Which operators carry a lower bound: 4 electrons in 4 orbitals of fulminic acid with its C–N bond stretched to 2.65 Å

Fulminic acid (CHNO, SMILES C#[N+][O-]), with its C–N bond stretched from 1.15 to 2.65 Å. It lies along z. Bond lengths in Å: N–O 1.18. We keep 4 electrons in 4 localized RHF/cc-pVDZ orbitals, and freeze the other 18. Filled in the mean field: 1 = πx(C–N), 2 = πy(C–N). Empty: 3 = πy*(C–N–O), 4 = πx*(C–N–O).

Let a_p and b_p remove an up and a down electron from orbital p, and E_pq = a_p†a_q + b_p†b_q. Then H = Σ h_pq E_pq + ½ Σ (pq|rs) (E_pq E_rs − δ_qr E_ps) is defined by these rounded integrals, with h_pq = h_qp and (pq|rs) = (qp|rs) = (rs|pq). Any others are set to zero. That can drop small repulsion integrals, apart from their mean field, which we add to h. With that and the rounding, this H is only a model of the active space. Energies are in millihartree.
h11 = −1407, h22 = −1407, h33 = −1060, h44 = −1060, h14 = −206, h23 = −206
(11|11) = 412, (11|22) = 377, (11|33) = 284, (11|44) = 301, (22|22) = 412, (22|33) = 301, (22|44) = 284, (33|33) = 491, (33|44) = 454, (44|44) = 491
(12|12) = 17, (13|13) = 8, (14|14) = 120, (23|23) = 120, (24|24) = 8, (34|34) = 18
(11|14) = 79, (11|23) = 67, (22|14) = 67, (22|23) = 79, (33|14) = −94, (33|23) = −105, (44|14) = −105, (44|23) = −94
(12|13) = 6, (12|24) = 6, (12|34) = 8, (13|24) = 8, (13|34) = −6, (14|23) = 104, (24|34) = −6

E₀ is the lowest energy of this finite-basis H for 4 electrons with total spin 0. ⟨H⟩ is linear in the moments γ_pq = ⟨E_pq⟩ and Γ(pq|rs) = ⟨E_pq E_rs⟩ − δ_qr γ_ps, the spin-free one- and two-electron reduced density matrices (RDMs). As H is real, we can take the state to be real, with γ_pq = γ_qp and Γ(pq|rs) = Γ(rs|pq) = Γ(qp|sr). Minimizing ⟨H⟩ over all values of the moments that meet a chosen set of necessary conditions is a semidefinite program, and gives a lower bound (the variational 2-RDM method, or bootstrap).

Our operators are the excitations E_pq, the triplet excitations M_pq = √6 b_p†a_q, the singlet pairs S_pq = b_q a_p + b_p a_q, the triplet pairs T_pq = √6 a_q a_p, the hole pairs S† and T†, and c_p = √2 a_p and c†. The square roots only clear fractions. Averaging a state over all directions of its spin leaves γ and Γ unchanged, so we always do so, for trial states too. Then γ and Γ determine the averages of our operators' products. Normal ordering gives
⟨E_pq†E_rs⟩ = δ_pr γ_qs + Γ(qp|rs)
⟨M_pq†M_rs⟩ = 3δ_pr γ_qs − Γ(qp|rs) − 2Γ(qs|rp)
⟨S_pq†S_rs⟩ = Γ(pr|qs) + Γ(ps|qr)
For holes, add 2δ_pq w_rs + 2δ_rs w_pq − δ_ps w_rq − δ_rq w_ps to each Γ(pq|rs), where w = δ − γ.

The N-representability conditions that we impose are:
- Sum rules, two for the number of electrons and one for the total spin: R = Σ γ_pp − 4, R_pq = Σ_r Γ(pq|rr) − 3γ_pq and V_pq = Σ_r Γ(pr|rq) are zero.
- Box bounds: 0 ≤ γ_pp ≤ 2, 0 ≤ Γ(pp|qq) ≤ 4, and any other γ is within ±1 and Γ within ±2.
- ⟨A†A⟩ ≥ 0 for each single operator A above.
- The square O†O has ⟨O†O⟩ ≥ 0 for every real combination O of the operators in a chosen basis, so that their moment matrix ⟨A†B⟩ is positive semidefinite. It has a block for each type of operator, and the constant 1 counts as type E. Complete blocks give the P (S, T), Q (S†, T†) and G (E, M) conditions.

This H is small enough to diagonalize, so we do that first. To make a trial state, we take the main kets of the exact lowest state, and optimize and round their amplitudes. This trial state, which we don't normalize, gives an upper bound. In its kets, pq creates the singlet pair a_p†b_q† + a_q†b_p†, and pp creates a_p†b_p†.
ψ = 100|11 22⟩ − 28|11 33⟩ − 28|22 44⟩ − 25|14 23⟩ − 17|14 33⟩ − 17|23 44⟩ − 14|11 23⟩ − 14|14 22⟩ − 9|33 44⟩
Its energy is U ≈ −3497.710, and its correlation energy, counted from its first ket, is 168. The orbitals hold 1.60, 1.60, 0.40 and 0.40 electrons. By the gap we mean U minus the lower bound, and by a gain or loss a rise or fall of the lower bound. We also use E₀ to judge our progress and decide when to stop.

We start with all 73 operators in the basis. The bound is then −3502.70, and the gap is 4.99. Adding the T1 and T2 conditions as well, ⟨O†O + OO†⟩ ≥ 0 for every cubic O, would leave 2.041. The question is which of our operators the bound needs, if we let the gap grow to a limit of about 48. Choices are made before rounding, and ties or very near ties are broken arbitrarily. Gains, losses and computed bounds follow from the rounded gaps, so a very small gain or loss shows as zero. Moments, matrix entries, weights and other diagnostics are each rounded from unrounded values, so they can disagree in the last digits, or show as zero when small. Numbers are computed in floating point unless they are called proved. Proved bounds are rounded outwards, and the windows between them come from the printed numbers, as do percentages. By the minimizer we mean the optimal moments, taken near their analytic centre if they aren't unique.

Leaving aside the smallest blocks:
block | operators | gap without it | gap with no other block
E | 17 | 343 | 59.2
M | 16 | 5.20 | 954
S | 10 | 11.98 | 2291
S† | 10 | 11.70 | 2291
T | 6 | 4.99 | 4382
T† | 6 | 4.99 | 4382

The dual solution is a certificate: it writes ⟨H⟩ as the bound plus nonnegative terms, such as weighted squares. A term's slack is its value in ψ, so the slacks add up to the gap and show where the bound, or ψ, falls short. In a tight certificate, an operator's square can therefore have a large weight only if the operator nearly annihilates ψ. A certificate's split into squares isn't unique, so squares that we quote in different places can come from different splits.

These are some of the certificate's main squares:
weight | operator | slack
113 | E33 + 0.95 E44 − 0.76 E14 − 0.76 E23 + … | 2.6
16 | M24 + 0.3 M34 − 0.3 M21 − 0.19 M31 + … | 0.3
16 | M13 + 0.3 M43 − 0.3 M12 − 0.19 M42 + … | 0.3
15 | M14 + 0.83 M44 + 0.52 M33 + 0.32 M22 + … | 0.7
15 | M23 + 0.51 M33 − 0.32 M22 − 0.23 M32 + … | 0.7
5.0 | E44 − 0.99 E22 − 0.8 E23 + 1.44 + … | 0.1
4.6 | S33 + S44 − 0.86 S14 − 0.86 S23 + … | 0.1
The sum M22 + M33 is √6 times the spin-lowering operator of πy(C–N) and πy*(C–N–O) together, whose spins largely cancel: its square averages to 0 in ψ, against 0.65 for M33 alone.

Losses from leaving out sum rules instead: the R_pp → 0.00; the other R_pq → 0.00; the spin rules → 0.15; all but R → 0.37.

We first remove the whole of blocks T, T†, c and c†, which leaves a gap of 4.99. We then try removing each operator in turn, and drop E11, E13, E21, E22, E24, E31, E34, E42, M11, S12, S13, S24, S34, S12†, S13†, S24† and S34†, which add little. That leaves a gap of 5.10. From here we remove one operator at a time. Removing an operator is like adding an infinite ε to its diagonal entry in the moment matrix. As ε grows, the bound falls at the rate Z, the operator's diagonal entry in the certificate's Gram matrix. But Z shrinks as other operators take over, at first over the range r = −Z/(dZ/dε). So Zr is a rough guide to the loss. It is usually too low, and far too low if the others can't take over fully. One extra solve gives Z and r for every operator, from the interior-point solver's Hessian on the central path at a barrier weight of gap/200. The first time, we try every removal by solving again. After that we try the four with the least Zr, five at random, and those that lost least when last tried. We take the one that loses least, and the tables show it with a random sample of the others that we tried.

With 36 operators left, the gap is 5.10. We try 36 removals, and show 7.
operator | Z | r | Zr | loss
1 | 32 | 11 | 352 | 202.4
E12 | 3.3 | 0.22 | 0.73 | 0.37
E14 | 67 | 5.4 | 362 | 218.4
E44 | 106 | 1.0 | 106 | 476
M31 | 0.69 | 1.6 | 1.1 | 2.11
M34 | 2.1 | 0.24 | 0.50 | 0.76
M41 | 0.81 | 2.4 | 1.9 | 2.85
We remove E12, which moves an electron from πy(C–N) to πx(C–N). That makes M14 matter more: its loss rises from 5.24 to 10.59.
The new minimizer has Γ(12|34) = −0.363 (−0.23 in ψ; coefficient 16 in ⟨H⟩, counting every term with this moment), γ22 = 1.58, γ33 = 0.42, Γ(12|21) = −1.29 and Γ(34|43) = −0.12. For O = E12 + E43,
⟨O†O⟩ = [γ22 + Γ(12|21)] + [γ33 + Γ(34|43)] + 2Γ(12|34) = 0.290 + 0.300 − 0.726 = −0.136, against 0.002 in ψ.

Next we remove E43, which leaves a gap of 5.47.

With 34 operators left, the gap is 5.47. We try 8 removals, and show 7.
operator | Z | r | Zr | loss
E23 | 67 | 3.9 | 261 | 220.9
E41 | 30 | 3.8 | 114 | 139.1
E44 | 103 | 1.0 | 103 | 476
S11 | 0.26 | 0.78 | 0.20 | 0.46
S22 | 0.26 | 0.78 | 0.20 | 0.46
S33† | 0.26 | 0.69 | 0.18 | 0.43
S44† | 0.26 | 0.69 | 0.18 | 0.43
We remove S33†, which puts a singlet pair into πy*(C–N–O).

With 33 operators left, the gap is 5.90. We try 12 removals, and show 5.
operator | Z | r | Zr | loss
M24 | 22 | 0.27 | 5.9 | 6.72
S14 | 3.5 | 0.073 | 0.26 | 1.31
S22 | 0.30 | 0.68 | 0.20 | 0.46
S14† | 5.8 | 0.24 | 1.4 | 2.52
S44† | 0.40 | 1.4 | 0.56 | 0.98
We remove S22, which takes a singlet pair from πy(C–N).

With 32 operators left, the gap is 6.36. We try 11 removals, and show 5.
operator | Z | r | Zr | loss
E33 | 101 | 1.2 | 121 | 476
M22 | 5.9 | 0.23 | 1.4 | 4.17
M34 | 2.1 | 0.30 | 0.63 | 1.40
M42 | 0.75 | 2.8 | 2.1 | 4.65
S11 | 0.46 | 1.5 | 0.69 | 1.41
We remove M34, which moves an electron from πx*(C–N–O) to πy*(C–N–O) and flips its spin.
The new minimizer has Γ(34|34) = −0.16 (0.00 in ψ; coefficient 18 in ⟨H⟩) and Γ(24|43) = 0.01 (−0.17 in ψ; coefficient −12 in ⟨H⟩). For A = M24, B = M34, C = M13 and D = M43,
⟨A†A⟩ = 3γ44 − 2Γ(22|44) − Γ(24|42) = 0.47
⟨A†B⟩ = −2Γ(23|44) − Γ(24|43) = −0.77, ⟨B†B⟩ = 3γ44 − 2Γ(33|44) − Γ(34|43) = 1.26
⟨A†C⟩ = −2Γ(12|43) − Γ(13|42) = 0.04, ⟨B†C⟩ = −3Γ(13|43) = 0.06, ⟨C†C⟩ = 3γ33 − 2Γ(11|33) − Γ(13|31) = 0.49
⟨A†D⟩ = −3Γ(24|34) = 0.03, ⟨B†D⟩ = −3Γ(34|34) = 0.47, ⟨C†D⟩ = −Γ(13|34) − 2Γ(14|33) = −0.57, ⟨D†D⟩ = 3γ33 − 2Γ(33|44) − Γ(34|43) = 1.02
So O = A + 0.8B − 0.7C − 0.7D has ⟨O†O⟩ = −0.47, against 0.16 in ψ.

With 31 operators left, the gap is 7.76. We try 8 removals, and show 5.
operator | Z | r | Zr | loss
E23 | 62 | 7.6 | 471 | 224.0
M31 | 0.55 | 2.6 | 1.4 | 3.32
S11 | 0.48 | 1.6 | 0.77 | 1.44
S14† | 5.6 | 0.34 | 1.9 | 5.01
S44† | 0.44 | 1.5 | 0.66 | 1.25
We remove S44†, which puts a singlet pair into πx*(C–N–O).
The new minimizer has Γ(14|14) = −0.39 (−0.26 in ψ; coefficient 120 in ⟨H⟩) and γ44 = 0.48 (0.40 in ψ). For A = S11†, B = S14† and C = S44†,
⟨A†A⟩ = 4 − 4γ11 + 2Γ(11|11) = 0.42
⟨A†B⟩ = −2γ14 + 2Γ(11|14) = −0.351, ⟨B†B⟩ = 2 − γ11 − γ44 + Γ(11|44) + Γ(14|41) = 0.33
⟨A†C⟩ = 2Γ(14|14) = −0.78, ⟨B†C⟩ = −2γ14 + 2Γ(14|44) = 0.06, ⟨C†C⟩ = 4 − 4γ44 + 2Γ(44|44) = 2.71
So O = A + 0.8B + 0.3C has ⟨O†O⟩ = −0.13, against 0.048 in ψ.

With 30 operators left, the gap is 9.01. We try 12 removals, and show 8.
operator | Z | r | Zr | loss
M23 | 23 | 2.7 | 62 | 38.4
M24 | 15 | 0.87 | 13 | 22.4
M32 | 1.4 | 12 | 17 | 15.59
M41 | 1.0 | 4.3 | 4.3 | 4.65
M43 | 2.8 | 1.1 | 3.1 | 10.38
S14 | 3.9 | 0.71 | 2.8 | 10.37
S23 | 1.4 | 0.46 | 0.64 | 1.23
S11† | 2.7 | 0.86 | 2.3 | 9.19
We remove S23, which takes a singlet pair from πy(C–N) and πy*(C–N–O).
The new minimizer has Γ(24|34) = 0.14 (0.00 in ψ; coefficient −12 in ⟨H⟩) and Γ(34|34) = −0.13 (0.00 in ψ; coefficient 18 in ⟨H⟩). For A = S23, B = S44, C = S33 and D = S14,
⟨A†A⟩ = Γ(22|33) + Γ(23|32) = 0.35
⟨A†B⟩ = 2Γ(24|34) = 0.27, ⟨B†B⟩ = 2Γ(44|44) = 0.62
⟨A†C⟩ = 2Γ(23|33) = 0.26, ⟨B†C⟩ = 2Γ(34|34) = −0.26, ⟨C†C⟩ = 2Γ(33|33) = 0.64
⟨A†D⟩ = Γ(12|43) + Γ(13|42) = 0.04, ⟨B†D⟩ = 2Γ(14|44) = 0.31, ⟨C†D⟩ = 2Γ(13|43) = 0.08, ⟨D†D⟩ = Γ(11|44) + Γ(14|41) = 0.40
So O = A − B − 0.8C + 0.7D has ⟨O†O⟩ = −0.26, against 0.19 in ψ.

Next we remove S11, which leaves a gap of 12.25.

With 28 operators left, the gap is 12.25. We try 14 removals, and show 7.
operator | Z | r | Zr | loss
M14 | 16 | 2.0 | 32 | 24.7
M23 | 22 | 2.7 | 59 | 39.2
M24 | 18 | 1.3 | 23 | 49.8
M42 | 0.79 | 3.7 | 2.9 | 19.4
S33 | 3.7 | 1.7 | 6.3 | 43.2
S11† | 3.0 | 1.3 | 3.9 | 9.40
S23† | 7.2 | 0.39 | 2.8 | 6.45
We remove S23†, which puts a singlet pair into πy(C–N) and πy*(C–N–O).
The new minimizer has Γ(22|23) = −0.24 (−0.03 in ψ; coefficient 158 in ⟨H⟩) and Γ(13|42) = −0.38 (0.00 in ψ; coefficient 16 in ⟨H⟩). For A = S23†, B = S14† and C = S22†,
⟨A†A⟩ = 2 − γ22 − γ33 + Γ(22|33) + Γ(23|32) = 0.57
⟨A†B⟩ = Γ(12|43) + Γ(13|42) = −0.34, ⟨B†B⟩ = 2 − γ11 − γ44 + Γ(11|44) + Γ(14|41) = 0.29
⟨A†C⟩ = −2γ23 + 2Γ(22|23) = −0.64, ⟨B†C⟩ = 2Γ(12|42) = −0.21, ⟨C†C⟩ = 4 − 4γ22 + 2Γ(22|22) = 0.62
So O = A + 0.9B + 0.9C has ⟨O†O⟩ = −0.80, against 0.45 in ψ.

Next we remove S14†, which leaves a gap of 23.40.

With 26 operators left, the gap is 23.40. We try 11 removals, and show 8.
operator | Z | r | Zr | loss
E14 | 65 | 5.2 | 338 | 233.9
E44 | 114 | 3.3 | 376 | 609
M24 | 20 | 1.9 | 38 | 67.1
M33 | 11 | 1.6 | 18 | 23.9
M44 | 13 | 1.0 | 13 | 13.3
S14 | 6.2 | 0.86 | 5.3 | 13.8
S11† | 4.0 | 0.31 | 1.2 | 0.24
S22† | 5.1 | 0.26 | 1.3 | 0.24
We remove S11†, which puts a singlet pair into πx(C–N).
The new minimizer has Γ(22|22) = 0.925 (1.39 in ψ), Γ(12|12) = −0.117 (0.00 in ψ; coefficient 17 in ⟨H⟩), γ11 = 1.46, γ22 = 1.448 and Γ(11|11) = 1.06. For O = S22† + 0.6 S11†,
⟨O†O⟩ = [4 − 4γ22 + 2Γ(22|22)] + 0.36[4 − 4γ11 + 2Γ(11|11)] + 2.4Γ(12|12) = 0.058 + 0.101 − 0.281 = −0.122, against 0.49 in ψ.

Next we remove S22†, which leaves a gap of 23.64.

With 24 operators left, the gap is 23.64. We try 9 removals, and show 8.
operator | Z | r | Zr | loss
M22 | 9.1 | 1.7 | 15 | 32.2
M24 | 21 | 2.1 | 44 | 67.1
M31 | 0.61 | 2.5 | 1.5 | 18.2
M32 | 1.1 | 15 | 17 | 15.7
M42 | 0.92 | 2.7 | 2.5 | 19.2
M44 | 11 | 1.2 | 13 | 13.1
S14 | 6.6 | 0.88 | 5.8 | 14.4
S33 | 3.5 | 2.2 | 7.7 | 44.0
We remove M44, which flips the spin in πx*(C–N–O). That makes E41 matter more: its loss rises from 153.9 to 233.0.
The new minimizer has Γ(24|43) = 0.55 (−0.17 in ψ; coefficient −12 in ⟨H⟩) and Γ(34|43) = 0.16 (−0.16 in ψ; coefficient 18 in ⟨H⟩). For A = M44, B = M23 and C = M33,
⟨A†A⟩ = 3γ44 − 3Γ(44|44) = 0.69
⟨A†B⟩ = −Γ(23|44) − 2Γ(24|43) = −1.18, ⟨B†B⟩ = 3γ33 − 2Γ(22|33) − Γ(23|32) = 1.15
⟨A†C⟩ = −Γ(33|44) − 2Γ(34|43) = −0.49, ⟨B†C⟩ = −3Γ(23|33) = −0.83, ⟨C†C⟩ = 3γ33 − 3Γ(33|33) = 0.63
So O = A + 0.9B + 0.9C has ⟨O†O⟩ = −2.2, against 0.76 in ψ.

With 23 operators left, the gap is 36.7. We try 9 removals, and show 8.
operator | Z | r | Zr | loss
E32 | 27 | 3.4 | 92 | 175.9
E41 | 47 | 6.1 | 287 | 233.0
M21 | 5.7 | 3.1 | 18 | 60.1
M31 | 0.31 | 2.8 | 0.87 | 15.0
M32 | 1.8 | 11 | 20 | 29.1
M41 | 0.34 | 4.5 | 1.5 | 3.5
M42 | 1.9 | 3.0 | 5.7 | 23.8
S14 | 8.4 | 0.83 | 7.0 | 14.5
We remove M41, which moves an electron from πx(C–N) to πx*(C–N–O) and flips its spin. That makes E41 matter more: its loss rises from 233.0 to 455.
The new minimizer has Γ(14|14) = −0.88 (−0.26 in ψ; coefficient 120 in ⟨H⟩), γ11 = 1.51, γ44 = 0.43, Γ(11|44) = 0.35 and Γ(14|41) = 0.35. For O = M14 − 0.6 M41,
⟨O†O⟩ = [3γ44 − 2Γ(11|44) − Γ(14|41)] + 0.36[3γ11 − 2Γ(11|44) − Γ(14|41)] + 3.6Γ(14|14) = 0.24 + 1.25 − 3.17 = −1.68, against 1.1 in ψ.

Every removal that we try now would take the gap past our limit, so we stop. A check of all the removals shows that the cheapest, of M14, would raise it to 50.7. We end with these 22 operators, for which the bound is −3537.9 and the gap is 40.2:
Block E: 1, E14, E23, E32, E33, E41, E44
Block M: all but M11, M34, M41 and M44
Block S: S14, S33, S44

Losses don't add. Two operators that can stand in for each other lose more together than the sum, and two that need each other lose less. We try a random 40 of the 165 pairs that share an orbital or a block. These are the three that lose most relative to the sum, the two that lose least, and two more at random:
A | B | without A | without B | without both
E23 | E32 | 242.9 | 172.6 | 970
M12 | M31 | 88.7 | 13.8 | 115.9
M13 | M14 | 92.7 | 10.5 | 170.6
M14 | M43 | 10.5 | 60.0 | 154.9
M22 | M23 | 82.4 | 87.9 | 120.9
M22 | M33 | 82.4 | 23.9 | 115.3
M32 | M33 | 42.1 | 23.9 | 47.7

For comparison, a greedy search upwards from an empty basis picks these, with the gap after each: E14, E23, E41 and E44 → 2423; E33 → 1393; E32 → 987; the constant → 513; E11 → 460; E13, E24, E34 and E43 → 267.1; E12 → 196.2; E31 → 119.8; E21 → 76.3; E42 → 59.2; S11, S22, S33 and S44 → 50.3; S14 → 39.0; S23 → 37.0.

For a proof in whole numbers, we take the conditions that we chose, and leave out operators or split blocks wherever that loses little. We then search for whole numbers near their sum-of-squares certificate for 10⟨H⟩, by lattice reduction and simulated annealing, having found nothing good enough for 2⟨H⟩ or 4⟨H⟩. Each Gram matrix Z below is given by its lower triangle. It is positive semidefinite, since in Gaussian elimination every pivot is positive, and so Σ Z_AB ⟨A†B⟩ ≥ 0.

E44: 1306
E33: 1020 802
E14: −949 −755 737
E23: −825 −645 602 522
E41: −789 −624 600 500 492
1: −724 −563 513 457 430 407
E32: −545 −427 401 345 332 301 229
Pivots: 1306, 5.4, 12, 0.71, 0.29, 0.33, 0.65

M13: 321
M24: −29 190
M12: −145 −16 144
M43: 115 20 −44 52
M21: −22 −47 −28 −26 44
M42: −58 −13 48 −19 −4 18
M31: −13 −8 2 −6 6 2 2
Pivots: 321, 187, 74, 3.7, 0.12, 0.18, 0.01

M23: 363
M22: −207 128
M33: 131 −57 84
M14: −18 19 22 54
M32: −85 48 −34 −7 23
Pivots: 363, 10, 5.3, 13, 0.28

S44: 75
S14: −51 42
S33: 45 −39 38
Pivots: 75, 7.3, 1.4

Single squares, with |O|² = O†O: 101|E24|²
Sum rules: −8749 R + 1983 R11 + 1382 R14 + 2163 R22 + 784 R23 + 1503 R33 + 1093 R44 + 77 V11 + 198 V14 + 281 V22 − 158 V23 + 326 V33 − 94 V44
Subtract the averages of all these from 10⟨H⟩. For example, these coefficients of 10⟨H⟩ split as follows:
γ14: −4120 = 308 (E) − 282 (M) − 4146 (sum rules)
γ23: −4120 = 662 (E) − 2430 (M) − 2352 (sum rules)
Γ(14|14): 1200 = 1200 (E)
Γ(14|23): 2080 = 1802 (E) + 278 (M)
Γ(14|32): 2080 = 1868 (E) + 212 (M)
Γ(14|33): −1880 = −2758 (E) − 504 (M) + 1382 (sum rules)
Γ(14|44): −2100 = −3476 (E) − 204 (S) + 1580 (sum rules)
Γ(23|23): 1200 = 690 (E) + 510 (M)
Γ(23|33): −2100 = −2144 (E) − 582 (M) + 626 (sum rules)
Γ(23|44): −1880 = −2740 (E) + 76 (M) + 784 (sum rules)
The remainder is −35403 − 2γ11 + 2Γ(12|12) + 2Γ(13|13) + 2Γ(13|42) + 2Γ(22|33) + 2Γ(24|24) + 8Γ(33|44), which by the box bounds is at least −35423.
So E₀ ≥ −35423/10. The computed bound was −3537.9, so this shorter proof gives up 4.4.

With the trial state, we have proved −3542.3 ≤ E₀ ≤ −3497.7, a window of 44.6, or 27% of ψ's correlation energy. Our earlier diagonalization gave E₀ ≈ −3498.1, so the lower bound is off by 44.2 and the upper by 0.4.